Relaxation rate of a facilitated spin chain

In equilibrium the sites of an infinite chain independently hold 0 or 1, with probabilities 1/4 and 3/4. Site i is redrawn at rate 1 if all of {i + 1, i + 2} are 1, and is frozen otherwise. Bound the generator's gap Δ.

All bounds are rounded outwards (lower ones down, upper ones up). The percentage width comes from the printed bounds, as does the percentage after “at least”, which is rounded down.

Minus the generator is H = Σhᵢ, where hᵢ = g(1 − average over site i), and the rate g depends on the context, which is written with a dot for that site. A site with 11 on its right is always mobile, so that string can spread to free any site, and only constants are invariant.

On 2 free sites (in parentheses) between fixed ones, the nonzero blocks of H are
(00,01,10,11)11: [[3,−3,0,0], [−1,4,0,−3], [0,0,3,−3], [0,−1,−1,2]]/4, eigenvalues 0, 1/2, 1, 3/2
(01,11)10: [[3,−3], [−1,1]]/4, eigenvalues 0, 1

On 3 free sites, the nonzero blocks of H are
(000,001,010,011,100,101,110,111)11: [[3,−3,0,0,0,0,0,0], [−1,4,0,−3,0,0,0,0], [0,0,3,−3,0,0,0,0], [0,−1,−1,5,0,0,0,−3], [0,0,0,0,3,−3,0,0], [0,0,0,0,−1,4,0,−3], [0,0,0,0,0,0,3,−3], [0,0,0,−1,0,−1,−1,3]]/4, characteristic polynomial x(2x − 1)(x − 1)(2x − 3)(8x² − 12x + 3)(8x² − 20x + 9), eigenvalues 0, (3 − √3)/4, 1/2, (5 − √7)/4, 1, …
(001,011,101,111)10: [[3,−3,0,0], [−1,4,0,−3], [0,0,3,−3], [0,−1,−1,2]]/4, eigenvalues 0, 1/2, 1, 3/2
(011,111)00 (and 1 more with this spectrum): [[3,−3], [−1,1]]/4, eigenvalues 0, 1

Upper bounds. A test function Σₓe^(ikx)uₓ gives Δ ≤ f/S, its Dirichlet form over its variance, per site. Below, [w] is 1 where the string w occurs and 0 elsewhere. For u = [000000] at k = 0, f sums probability × rate × |change|² over one direction of each move that contributes: 00000(1→0)11 27/65536 × 1/4 × 1. S is the Fourier sum of the covariances at all distances, and both come from unrounded values. The best few distinct bounds from each length of string, with k the best multiple of π/2 or π/3 for each u:
u | mean | covariance at distance 0, 1, … | k | S | f | Δ ≤
[0] | 1/4 | 3/16 | 0 | 3/16 | 27/256 | 9/16
[00] | 1/16 | 15/256, 3/256 | 0 | 21/256 | 27/1024 | 9/28
[10] | 3/16 | 39/256, −9/256 | π | 57/256 | 81/1024 | 27/76
[000] | 1/64 | 63/4096, 15/4096, 3/4096 | 0 | 99/4096 | 27/4096 | 3/11
[010] | 3/64 | 183/4096, −9/4096, 27/4096 | π | 255/4096 | 81/4096 | 27/85
[0000] | 1/256 | 255/65536, 63/65536, 15/65536, 3/65536 | 0 | 417/65536 | 27/16384 | 36/139
[00000] | 1/1024 | 0.000976, 0.000243, 0.0000601, 0.0000143, … | 0 | 1695/1048576 | 27/65536 | 144/565
[000000] | 1/4096 | 0.000244, 0.0000610, 0.0000152, 3.76×10⁻⁶, … | 0 | 6813/16777216 | 27/262144 | 192/757
Optimizing u on 2, 3, 7, 9 sites (2, 4, 64, 256 parameters, 0.2 s) gives Δ ≤ 0.319, 0.240, 0.133, 0.116.

Lower bounds. Let εₘ be the least nonzero level of m consecutive terms with the worst fixed boundary. Terms more than 2 apart commute, so their products are ≥ 0, and ‖h‖ ≤ 1. Squaring the block and adding its translates, as Knabe did, then gives Δ ≥ (mεₘ − 2²)/(m − 2), which no length below makes positive. More flexibly, a semidefinite program makes Σᵢⱼhᵢhⱼ/(m − |i − j|) − γΣhᵢ/m + Y⊗1 − 1⊗Y ≥ 0 on the block, where Y acts on the excited states of m − 1 terms, within each class of strings that they connect. Over all translates Y cancels and only distant products are missing, so H² ≥ γH and Δ ≥ γ.
m | largest matrix | εₘ ≥ | that boundary | unknowns in Y | γ | seconds
3 | 8 | 0.3169 | …11 | 7 | fails (≈ −0.22) | <0.01
4 | 16 | 0.2304 | …11 | 36 | fails (≈ −0.037) | 0.01
5 | 32 | 0.1872 | …11 | 163 | 0.0371 | 0.06
6 | 64 | 0.1608 | …11 | 695 | 0.0539 | 0.2
7 | 128 | 0.1432 | …11 | 2874 | 0.0632 | 5
8 | 256 | 0.1308 | …11 | – | not run | 0.04
9 | 512 | 0.1217 | …11 | – | not run | 0.2

What mattered at m = 6. Each version of that inequality is limited by a worst block state (uncertified), whose products at distance 0, 1, … add up to about the best γ, in units of its energy. With Y = 0 it has 17, 17, 24, 23, 11, 8% of its energy on successive terms, whereas Y forces equal shares.
version | products by distance | γ
Y = 0 | 1.000, −0.447, −0.720, 0.052, 0.016, 0.001 | none
no products beyond distance 2 | 1.000, −0.395, −0.713 | none
full | 1.0000, −0.4063, −0.6122, 0.0501, 0.0185, 0.0037 | 0.0539

So 0.0632 ≤ Δ ≤ 0.116, a width of 46% of the upper bound. The level ε₉ exceeds Δ by at least 4.9%.